Stability against breakup of charges (+2, +2, −1, −3) of masses (5, 3, 1.5, 1)

Four point charges move in continuous three-dimensional space, with H = Σ pᵢ²/2mᵢ + Σᵢ<ⱼ qᵢqⱼ/rᵢⱼ and ħ = 1. Particles 1 to 4 have charges +2, +2, −1, −3 and masses 5, 3, 1.5, 1. E is the bottom of the spectrum, at zero total momentum. Labels such as 13 name groups of particles. Is there a bound state, and by how much?

All bounds are rounded outwards (lower ones down, upper ones up). Percentages come from the printed numbers and, except the first trial function's, are rounded down.

By the HVZ theorem the continuum starts at the lowest breakup into two fragments. A trial energy proves binding only against lower bounds on those. A fragment with no attraction counts as 0, and a pair with attraction −g/r and ν = 1/mᵢ + 1/mⱼ has −g²/(2ν). Triples are bounded below by a verified local energy (Barta) or by their pairs. Upper bounds come from Gaussians or from their own breakups. Rounded outwards:
13: g = 2, ν = 13/15, energy [−2.3077, −2.3076]
14: g = 6, ν = 1.2, energy −15
23: g = 2, ν = 1, energy −2
24: g = 6, ν = 4/3, energy −13.5
123: [−2.3123, −2.3076], not shown to be below its pair 13
124: [−19.6005, −19.5561], at least 30% below its pair 14
134: [−15.0200, −15.0000], not shown to be below its pair 14
234: [−13.5202, −13.5000], not shown to be below its pair 24

The breakups are:
fragments | their charges | energy
124 + 3 | +1, −1 | [−19.6005, −19.5561]
14 + 23 | −1, +1 | −17
13 + 24 | +1, −1 | [−15.8077, −15.8076]
134 + 2 | −2, +2 | [−15.0200, −15.0000]
234 + 1 | −2, +2 | [−13.5202, −13.5000]
123 + 4 | +3, −3 | [−2.3123, −2.3076]
12 + 34 | +4, −4 | 0
The lowest is 124 + 3. If the lowest breakup has oppositely charged fragments, their 1/r tail binds them. Here every breakup is of that type. So the system is bound whatever a trial function gives.

A first trial function is exp(−Σ aᵢⱼrᵢⱼ²), with a₁₃ = 0.31, a₁₄ = 6.5, a₂₃ = 0.64, a₂₄ = 1.0 and the rest zero. Its kinetic energy is (3/2)Σaν ≈ (3/2)(0.31 × 13/15 + 6.5 × 1.2 + 0.64 × 1 + 1.0 × 4/3) ≈ 15.06. Each ⟨1/r⟩ is √(8/(πΩ)), where Ω is the pair's resistance in a network of conductances aᵢⱼ: Ω₁₂ = 0.9298, Ω₁₃ = 1.475, Ω₁₄ = 0.1499, Ω₂₃ = 1.152, Ω₂₄ = 0.8317, Ω₃₄ = 1.457. The potential energy is 4 × 1.655 − 2 × 1.314 − 6 × 4.122 − 2 × 1.487 − 6 × 1.750 + 3 × 1.322 ≈ −30.25. The total, about −15.19, is 23% short of −19.6005.

Sums of such Gaussians, with every aᵢⱼ locally optimized as a random search adds terms, under a growing cap on their widths, give in ball arithmetic the upper bounds U. Margins are relative, and rounded down.
Gaussians | U | margin below −19.6005 | below −19.5561 (no proof) | seconds
1 | −15.78 | −19.5% | −19.4% | 0.02
3 | −18.95 | −3.32% | −3.10% | 0.05
8 | −19.99 | 1.98% | 2.21% | 0.2
20 | −20.2706 | 3.41% | 3.65% | 0.6
60 | −20.3495 | 3.82% | 4.05% | 1.6
200 | −20.3581 | 3.86% | 4.10% | 7.5

U first passes −19.6005 with eight Gaussians. The system is bound, by at least 0.757. A separate splitting of H into triples gives E ≥ −21.278, so the binding energy is at most 1.73.

In the last trial state (⟨1/r⟩ is rounded so as to raise the energy, and ⟨r⟩ is uncertified):
pairs | qᵢqⱼ | ⟨1/r⟩ | ⟨r⟩ | ⟨r⟩ of the pair alone
12 | +4 | 2.5061 | 0.496 | –
13 | −2 | 1.4654 | 1.01 | 0.650
14 | −6 | 4.4416 | 0.346 | 0.300
23 | −2 | 1.4742 | 1.02 | 0.750
24 | −6 | 3.6904 | 0.416 | 0.333
34 | +3 | 1.3104 | 1.05 | –